Li₂He⁷⁺ as an obtuse triangle: a lower bound from the local energy of a combination of Slater functions

An electron moves around these fixed nuclei, with positions (x, y, z) in bohr:
  1: charge 2 at (−0.207, 0.049, 0)
  2: charge 3 at (0.004, 0.502, 0)
  3: charge 3 at (0.057, −0.517, 0)
E is the ground-state energy. In atomic units, without the constant repulsion between the nuclei, H = −∇²/2 + V, where V is the sum over the nuclei of −(charge)/(distance from the nucleus). Write Δ for ∇².
A variational calculation with many Gaussians gives E ≈ −12.576 (computed). The task is to prove a lower bound without a basis set.

Terms that are alike share a coefficient, and are written as sums:
  Σ is over all the nuclei
  Σ_A is over nucleus 1
  Σ_C is over nucleus 3
  Σ_K is over the pair (1, 2), 0.50 apart
  Σ_L is over the pair (1, 3), 0.62 apart
  Σ_M is over the pair (2, 3), 1.0 apart
  Σ_T is over the triple (1, 2, 3)
Inside a sum, a, b and d are the electron's distances from the first, second and third nucleus. So |∇a| = 1 and Δa = 2/a, and c = ∇a·∇b is the cosine of the angle between the directions to the two nuclei. Also r² = x² + y² + z².

For a positive function P, which may have cusps but no kink across a surface, the local energy of φ = P is
  W = Hφ/φ = V − ΔP/(2P).
For any state ψ, integration by parts gives ⟨ψ|H − W|ψ⟩ = ∫|∇ψ − ψ∇φ/φ|²/2 ≥ 0, so E ≥ inf W (Barta's inequality). If P is a linear combination of fixed functions, W ≥ a given bound is one linear constraint on the coefficients for each point, so the best bound comes from linear programs, and needs no integrals. Only a few constraints are active. Adding a multiple of f to P changes W at the rate ((V − W)f − Δf/2)/P. The sum of these rates, weighted by the active constraints' Lagrange multipliers, is the rate at which the best bound starts to change, so it gives the coefficient's sign. The exception is an f that outgrows P far away, as a negative coefficient would then make P negative. Limits are for ε → 0⁺. Where W diverges, the constraint is that its leading coefficient is not negative, and the rates are those of that coefficient. The rates use the printed coefficients. Multipliers and optimized values are only computed. The multipliers add up to 1, apart from those where W diverges, and negligible ones are left out. “Proved” means that P > 0 and W ≥ the bound were verified for all configurations by interval arithmetic on boxes, with 1/r as a coordinate far away, and with each pole bounded through its coefficient. Proved bounds are rounded down, and the gaps and their percentages come from the bounds and E as printed.

Far away, W tends to −k²/2 if P falls off as exp(−kr), so the bound can only approach E if k ≤ √(−2E) ≈ 5.02. Start with equal orbitals on all the nuclei, P = Σ(exp(−4.3a)). At a nucleus, W has a pole with coefficient 4.3/P minus the charge. For one nucleus of each kind:
  nucleus 1: P ≈ 1.185, coefficient 1.629
  nucleus 2: P ≈ 1.129, coefficient 0.809
  nucleus 3: P ≈ 1.081, coefficient 0.978
No pole is negative, and E ≥ −16.6 is proved, which leaves a gap of 4.0 to the computed E. W is lowest at (−0.03, 0.27, 0), 0.23 from nucleus 2, which is constraint (1).

Each new term comes from a scan of simple ones, with exponents and constants sized from the variational calculation. Every candidate in turn is added, with all the coefficients roughly optimized, and is set aside if that fails or makes them very large. One of the rest is picked by how close its bound comes to the computed E, with a penalty for a long formula. The other candidates shown are sampled afterwards, favouring those that gain, but leaving out any that beat it or nearly tie. Pairs of the candidates shown are tried too, though some may be skipped. A pair is kept only if it looks clearly better than those tried that include the term picked and have no tiny coefficient. The search also tries dropping a term that it added earlier. These tries are reported only when they are adopted.

Round 1. About 130 candidates are tried for a term βf, including these:
  f = Σ_M(exp(−3a − 3b)), Δf = Σ_M((−6/a − 6/b + 18 + 18c) exp(−3a − 3b)).
  f = z² exp(−4.3√(0.5 + r²))/(0.5 + r²), Δf = (2/(0.5 + r²) − 30.1z²/((0.5 + r²)√(0.5 + r²)) − 14z²/(0.5 + r²)² + 18.49r²z²/(0.5 + r²)² + 21.5r²z²/((0.5 + r²)²√(0.5 + r²)) + 8r²z²/(0.5 + r²)³) exp(−4.3√(0.5 + r²)).
  f = Σ_M(exp(−2.15a − 2.15b)/(a + b)), Δf = Σ_M((−4.3/(a(a + b)) − 4.3/(b(a + b)) + 9.245(1 + c)/(a + b) − 2/(a(a + b)²) − 2/(b(a + b)²) + 8.6(1 + c)/(a + b)² + 4(1 + c)/(a + b)³) exp(−2.15a − 2.15b)).
  f = Σ_K((b − a) exp(−4.3b)), Δf = Σ_K((−2/a + 2/b − 8.6(b − a)/b + 8.6(c − 1) + 18.49(b − a)) exp(−4.3b)).
With all the coefficients optimized again:
  f | rate at (1) | best β | bound
  Σ_M(exp(−3a − 3b)) | 0.61 | 11 | −14.8
  z² exp(−4.3√(0.5 + r²))/(0.5 + r²) | −0.097 | −2.3 | −16.3
  Σ_M(exp(−2.15a − 2.15b)/(a + b)) | 1.5 | 5.0 | −14.9
  Σ_K((b − a) exp(−4.3b)) | 3.8 | 0.55 | −16.3
Keep Σ_M(exp(−3a − 3b)), so that P = Σ(exp(−4.3a)) + β Σ_M(exp(−3a − 3b)).
With β = 10, E ≥ −14.8 is proved, which leaves a gap of 2.2.
At the optimum, the active constraint is:
  (1) (−0.29, 0.39, 0), 0.31 from nucleus 2: multiplier 1

Round 2. About 130 candidates are tried for a term γf, including these:
  f = Σ_M(exp(−3.44a − 0.86b)), Δf = Σ_M((−6.88/a − 1.72/b + 0.7396(17 + 8c)) exp(−3.44a − 0.86b)).
  f = Σ_K(exp(−3a − 3b)), Δf = Σ_K((−6/a − 6/b + 18 + 18c) exp(−3a − 3b)).
  f = Σ_M(exp(−2.15a − 4.3b)), Δf = Σ_M((−4.3/a − 8.6/b + 4.6225(5 + 4c)) exp(−2.15a − 4.3b)).
  f = Σ_T(abd exp(−1.5a − 1.5b − 1.5d)).
  f = Σ_K((b − a) exp(−4.3b)).
With all the coefficients optimized again:
  f | rate at (1) | best γ | bound
  Σ_M(exp(−3.44a − 0.86b)) | 0.41 | 1.1 | −14.54
  Σ_K(exp(−3a − 3b)) | 1.3 | 0.45 | −14.34
  Σ_M(exp(−2.15a − 4.3b)) | −0.043 | −5.9 | −14.55
  Σ_T(abd exp(−1.5a − 1.5b − 1.5d)) | −0.054 | no gain (meaning under about 1% of what is left to gain)
  Σ_K((b − a) exp(−4.3b)) | 1.6 | 0.35 | −14.22
Keep Σ_K((b − a) exp(−4.3b)), so that P = Σ(exp(−4.3a)) + β Σ_M(exp(−3a − 3b)) + γ Σ_K((b − a) exp(−4.3b)).
With γ = 0.4 and β = 10, E ≥ −14.23 is proved, which leaves a gap of 1.7.
At the optimum, the active constraints are:
  (1) (−0.37, −0.39, 0), 0.45 from nucleus 3: multiplier 0.97
  (2) (−0.32, 0.43, 0), 0.33 from nucleus 2: multiplier 0.03

Round 3. About 120 candidates are tried for a term δf, including these:
  f = Σ_L((a − b)² exp(−2.15a − 2.15b)), Δf = Σ_L((4(a − b)/a − 4.3(a − b)²/a − 4(a − b)/b − 4.3(a − b)²/b + 4(1 − c) + 9.245(1 + c)(a − b)²) exp(−2.15a − 2.15b)).
  f = exp(−4.3√(0.5 + r²)), Δf = (18.49r²/(0.5 + r²) + 4.3r²/((0.5 + r²)√(0.5 + r²)) − 12.9/√(0.5 + r²)) exp(−4.3√(0.5 + r²)).
  f = Σ_M(exp(−4.3a)/(0.5 + b)), Δf = Σ_M((−8.6/(a(0.5 + b)) + 18.49/(0.5 + b) − 2/(b(0.5 + b)²) + 8.6c/(0.5 + b)² + 2/(0.5 + b)³) exp(−4.3a)).
  f = Σ_C(a exp(−4.3a)), Δf = Σ_C((2/a − 17.2 + 18.49a) exp(−4.3a)). It outgrows P far away, so δ ≥ 0.
With all the coefficients optimized again:
  f | rates at (1), (2) | weighted sum | best δ | bound
  Σ_L((a − b)² exp(−2.15a − 2.15b)) | −0.59, 0.012 | −0.57 | −0.74 | −13.75
  exp(−4.3√(0.5 + r²)) | 0.15, 0.0070 | 0.15 | 1.5 | −14.08
  Σ_M(exp(−4.3a)/(0.5 + b)) | −0.15, 0.17 | −0.14 | −0.21 | −14.19
  Σ_C(a exp(−4.3a)) | 0.76, −0.097 | 0.73 | 0.73 | −14.01
Keep Σ_L((a − b)² exp(−2.15a − 2.15b)), so that P = Σ(exp(−4.3a)) + β Σ_M(exp(−3a − 3b)) + γ Σ_K((b − a) exp(−4.3b)) + δ Σ_L((a − b)² exp(−2.15a − 2.15b)).
With δ = −0.8, γ = 0.53 and β = 3, E ≥ −13.79 is proved, which leaves a gap of 1.2.

Round 4. So far k = 4.3. Try other values in P = Σ(exp(−ka)) + β Σ_M(exp(−3a − 3b)) + γ Σ_K((b − a) exp(−kb)) + δ Σ_L((a − b)² exp(−0.5ka − 0.5kb)), optimizing the coefficients for each:
  k = 3.6: −14.59
  k = 4: −14.07
  k = 4.3: −13.75
  k = 4.7: −14.38
  k = 5: −15.12
So k stays at 4.3.

Round 5. About 120 candidates are tried for a term ηf, including these:
  f = Σ_A(exp(−6a)), Δf = Σ_A((36 − 12/a) exp(−6a)).
  f = Σ_C(a² exp(−15a)), Δf = Σ_C((6 − 90a + 225a²) exp(−15a)).
  f = Σ_L((a − b) exp(−4.3a)), Δf = Σ_L((2/a − 8.6(a − b)/a − 2/b + 8.6(c − 1) + 18.49(a − b)) exp(−4.3a)).
  f = y exp(−6√(0.2 + r²)), Δf = (36r²y/(0.2 + r²) + 6r²y/((0.2 + r²)√(0.2 + r²)) − 30y/√(0.2 + r²)) exp(−6√(0.2 + r²)).
  f = Σ_C(a² exp(−6a)), Δf = Σ_C((6 − 36a + 36a²) exp(−6a)).
With all the coefficients optimized again:
  f | best η | bound
  Σ_A(exp(−6a)) | −0.31 | −13.43
  Σ_C(a² exp(−15a)) | no gain
  Σ_L((a − b) exp(−4.3a)) | no gain
  y exp(−6√(0.2 + r²)) | 3.1 | −13.55
  Σ_C(a² exp(−6a)) | −0.86 | −13.73
Keep Σ_A(exp(−6a)), so that P = Σ(exp(−4.3a)) + β Σ_M(exp(−3a − 3b)) + γ Σ_K((b − a) exp(−4.3b)) + δ Σ_L((a − b)² exp(−2.15a − 2.15b)) + η Σ_A(exp(−6a)).
With η = −0.3, δ = −0.72, γ = 0.53 and β = 3.6, E ≥ −13.45 is proved, which leaves a gap of 0.87.
At the optimum, the active constraints are:
  (1) (−0.15, 0.23, 0.22), 0.29 from nucleus 1: multiplier 0.48
  (2) (−0.075, 0.149, 0), 0.17 from nucleus 1: multiplier 0.21
  (3) (−0.29, −0.34, 0), 0.39 from nucleus 3: multiplier 0.18
  (4) (0.05, 0.63, 0), 0.14 from nucleus 2: multiplier 0.13

Round 6. About 120 candidates are tried for a term ζf, including these:
  f = Σ_K((a + b) exp(−2.15a − 2.15b)), Δf = Σ_K((2/a − 4.3(a + b)/a + 2/b − 4.3(a + b)/b − 8.6(1 + c) + 9.245(1 + c)(a + b)) exp(−2.15a − 2.15b)). It outgrows P far away, so ζ ≥ 0.
  f = Σ_L(exp(−2.15a − 2.15b)), Δf = Σ_L((−4.3/a − 4.3/b + 9.245(1 + c)) exp(−2.15a − 2.15b)).
  f = Σ_C(exp(−4.3a)/(0.5 + a)), Δf = Σ_C((−8.6/(a(0.5 + a)) + 18.49/(0.5 + a) − 2/(a(0.5 + a)²) + 8.6/(0.5 + a)² + 2/(0.5 + a)³) exp(−4.3a)).
  f = Σ_K((a − b)² exp(−2.15a − 2.15b)), Δf = Σ_K((4(a − b)/a − 4.3(a − b)²/a − 4(a − b)/b − 4.3(a − b)²/b + 4(1 − c) + 9.245(1 + c)(a − b)²) exp(−2.15a − 2.15b)).
  f = Σ_L((a + b)² exp(−2.15a − 2.15b)), Δf = Σ_L((4(a + b)/a − 4.3(a + b)²/a + 4(a + b)/b − 4.3(a + b)²/b + 4(1 + c) − 17.2(1 + c)(a + b) + 9.245(1 + c)(a + b)²) exp(−2.15a − 2.15b)). It outgrows P far away, so ζ ≥ 0.
  f = Σ_C(exp(−4.3a)/(1 + a)), Δf = Σ_C((−8.6/(a(1 + a)) + 18.49/(1 + a) − 2/(a(1 + a)²) + 8.6/(1 + a)² + 2/(1 + a)³) exp(−4.3a)).
  f = Σ_C(exp(−4.3a)), Δf = Σ_C((18.49 − 8.6/a) exp(−4.3a)).
With all the coefficients optimized again:
  f | rates at (1), (2), (3), (4) | weighted sum | best ζ | bound
  Σ_K((a + b) exp(−2.15a − 2.15b)) | 0.18, −1.8, −0.041, −1.3 | −0.47 | no gain
  Σ_L(exp(−2.15a − 2.15b)) | −0.51, −0.38, 2.0, −0.71 | −0.057 | no gain
  Σ_C(exp(−4.3a)/(0.5 + a)) | −0.51, −1.0, −1.9, −0.18 | −0.82 | −0.14 | −13.31
  Σ_K((a − b)² exp(−2.15a − 2.15b)) | −0.85, −0.81, 0.052, 1.6 | −0.36 | −0.55 | −13.37
  Σ_L((a + b)² exp(−2.15a − 2.15b)) | −0.16, −1.3, −0.61, −1.6 | −0.67 | no gain
  Σ_C(exp(−4.3a)/(1 + a)) | −0.34, −0.66, −0.80, −0.13 | −0.46 | −0.41 | −13.23
  Σ_C(exp(−4.3a)) | −0.51, −0.97, −0.36, −0.26 | −0.55 | −0.36 | −13.27
Keep Σ_C(exp(−4.3a)/(1 + a)), so that P = Σ(exp(−4.3a)) + β Σ_M(exp(−3a − 3b)) + γ Σ_K((b − a) exp(−4.3b)) + δ Σ_L((a − b)² exp(−2.15a − 2.15b)) + η Σ_A(exp(−6a)) + ζ Σ_C(exp(−4.3a)/(1 + a)).
With ζ = −0.41, η = −0.36, δ = −0.55, γ = 0.53 and β = 3, E ≥ −13.25 is proved, which leaves a gap of 0.67.

In all, P = Σ(exp(−4.3a)) + 3 Σ_M(exp(−3a − 3b)) + 0.53 Σ_K((b − a) exp(−4.3b)) − 0.55 Σ_L((a − b)² exp(−2.15a − 2.15b)) − 0.36 Σ_A(exp(−6a)) − 0.41 Σ_C(exp(−4.3a)/(1 + a))
gives E ≥ −13.25. The gap is 5.4% of the binding energy, −E.